Five neutrons in the 0h11/2 shell with pairing and a quadrupole force: bounds on the lowest I = 5/2 level

Five neutrons occupy one j = 11/2 orbit, a finite basis of 12 states, as in the simplest model of ¹²⁵Sn on a ¹²⁰Sn core. In MeV,
H = −5 n₀ − 0.76 n₂ − 0.27 n₄ + 0.26 n₆ + 0.51 n₈ + 0.05 n₁₀,
where n_J counts the pairs of angular momentum J = 0, 2, …, 10. The pair energies are those of a quadrupole–quadrupole attraction, rounded, with a further 4 MeV of attraction for J = 0. Bound E, the lowest of the three levels with total spin I = 5/2.

Bounds are rounded outwards (lower ones down, upper ones up), and the certificate's collected terms down. Gaps and percentages come from the printed numbers.

⟨H⟩ depends only on the mean n_J ≥ 0, so minimizing it under any conditions that every state obeys bounds E from below. There are 5·4/2 = 10 pairs, so E ≥ 10·(−5) = −50. Written as a sum over pairs, I² fixes X = 6 n₂ + 20 n₄ + 42 n₆ + 72 n₈ + 110 n₁₀ at I(I + 1) + 5·3·j(j + 1) = 35/4 + 2145/4 = 545. These sum rules give −24.98, at n₀ = 111/22 and n₁₀ = 109/22.

The square of the rank-k multipole operator (k = 2, …, 11) can't be negative. Recoupled into pairs, it is G_k = 5 + 2 Σ R_k(J) n_J ≥ 0, with R_k(J) = −12{11/2 11/2 J; 11/2 11/2 k} (a 6j symbol). With v particles unpaired (the seniority), the quasi-spin Casimir gives n₀ = (5 − v)(9 − v)/24. The levels divide into 1 with v = 3 and 2 with v = 5, so n₀ ≤ 1/2.

Of these 11 inequalities the minimum violates six. Each step imposes the violated one that raises the bound most. Only the closest runners-up are named, and bounds come from the unrounded minima.
1. Imposing n₀ ≤ 1/2 gives E ≥ −5.92, at n₀ = 1/2, n₂ = 125/26 and n₁₀ = 61/13. In its place, G₁₁ (which was −5.1) would give −10.69, G₅ (which was −8.4) would give −12.39 and G₃ (which was −9.3) would give −12.40.
2. G₃ = 5 − (6006 n₀ + 3198 n₂ − 1058 n₄ − 2730 n₆ + 294 n₈ + 2574 n₁₀)/3003 is −5.14 there. Imposing G₃ ≥ 0 gives E ≥ −4.51, at n₀ = 1/2, n₂ ≈ 1.60, n₄ ≈ 3.70 and n₁₀ ≈ 4.19. In its place, G₁₁ (which was −1.8) would give −4.91.
3. G₄ = 5 + (6006 n₀ + 1614 n₂ − 2593 n₄ − 525 n₆ + 2373 n₈ − 2871 n₁₀)/3003 is −0.34 there. Imposing G₄ ≥ 0 gives E ≥ −4.46, at n₀ = 1/2, n₂ ≈ 1.73, n₄ ≈ 3.38, n₆ ≈ 0.237 and n₁₀ ≈ 4.16.
Now all 11 hold. For a certificate, subtract the conditions with rounded multipliers, collect terms, and give all 10 pairs the lowest coefficient:
H ≥ H − 4.03 (1/2 − n₀) − 0.404 G₃ − 0.151 G₄ − 0.00914 (X − 545)
≥ 0.1913 − 0.4640 n₀ − 0.4658 n₂ − 0.4648 n₄ − 0.4648 n₆ − 0.2279 n₈ − 0.4648 n₁₀
≥ 0.1913 − 10·0.4658 ≥ −4.47. The unrounded certificate, which isn't printed, proves the stronger −4.46.
Leaving out one group at a time, the linear program falls to −9.55 without seniority, to −5.92 without the odd-rank G_k and to −4.51 without the even-rank G_k.

Trial states in this sector bound E from above. The one of seniority 3, with n_J ≈ 0.50, 0.79, 1.69, 1.72, 3.92, 1.38, gives E ≤ −1.03. One of greatest G₂, with n_J ≈ 0.06, 1.66, 2.34, 1.41, 1.85, 2.69, gives E ≤ −0.72. The best I = 5/2 vector in 46 determinants (20 ms), with n_J ≈ 0.40, 0.75, 2.54, 1.43, 2.80, 2.07, gives E ≤ −1.36. The best vector's excess of 3.11 MeV over −4.47 comes from the certificate's terms (multiplier times value in the unrounded state), led by 0.404·3.54 for G₃ (46%), 0.2379·2.80 for n₈ (21%), 0.151·4.00 for G₄ (19%) and 4.03·0.0986 for (1/2 − n₀) (13%). The other 1% is rounding and smaller terms.

For O of the form a†a†a† (T1) or a†a†a (T2), the three-body terms of O†O + OO† ≥ 0 cancel, which leaves 28 matrix conditions on the n_J, of size ≤ 6. Step 3 violates 15, above all T2 at rank 5/2. That one implies 71 n₀ + 28 n₂ + 12 n₄ + 64 n₆ + 150 n₈ − 91 n₁₀ ≥ 0, where step 3 has −239, and this cut alone gives −3.83. With all 28, a minimum (uncertified) has n_J ≈ 0.50, 1.83, 1.97, 1.48, 0.84, 3.38.
conditions | E ≥ | gap | time
sum rules | −24.98 | 429% | <1 ms
linear program | −4.46 | 56% | <1 ms
+ T1 | −3.79 | 44% | 20 ms
+ T2 | −3.44 | 38% | 40 ms
Gaps to the upper bound are shares of the 5.51 MeV spread of the pair energies. So −3.44 ≤ E ≤ −1.36 MeV, with the lower bound from the T2 row, whose own certificate isn't printed.

Nearby spins have these numbers of levels, two lower bounds and upper bound.
I | levels | linear program | + T1, T2 | E ≤
1/2 | 1 | −2.52 | −1.35 | 0.42
3/2 | 2 | −4.51 | −3.48 | −1.29
5/2 | 3 | −4.46 | −3.44 | −1.36
7/2 | 4 | −4.40 | −3.39 | −2.54
9/2 | 4 | −4.32 | −3.32 | −2.99
11/2 | 5 | −7.54 | −6.54 | −5.85
13/2 | 4 | −4.10 | −3.08 | −2.01
15/2 | 5 | −3.96 | −2.93 | −2.51
The ground state lies at or below −5.85. Run on all 17 possible spins, listed or not, the linear program proves that it has I = 11/2, the least bound among the rest being −4.51 at I = 3/2.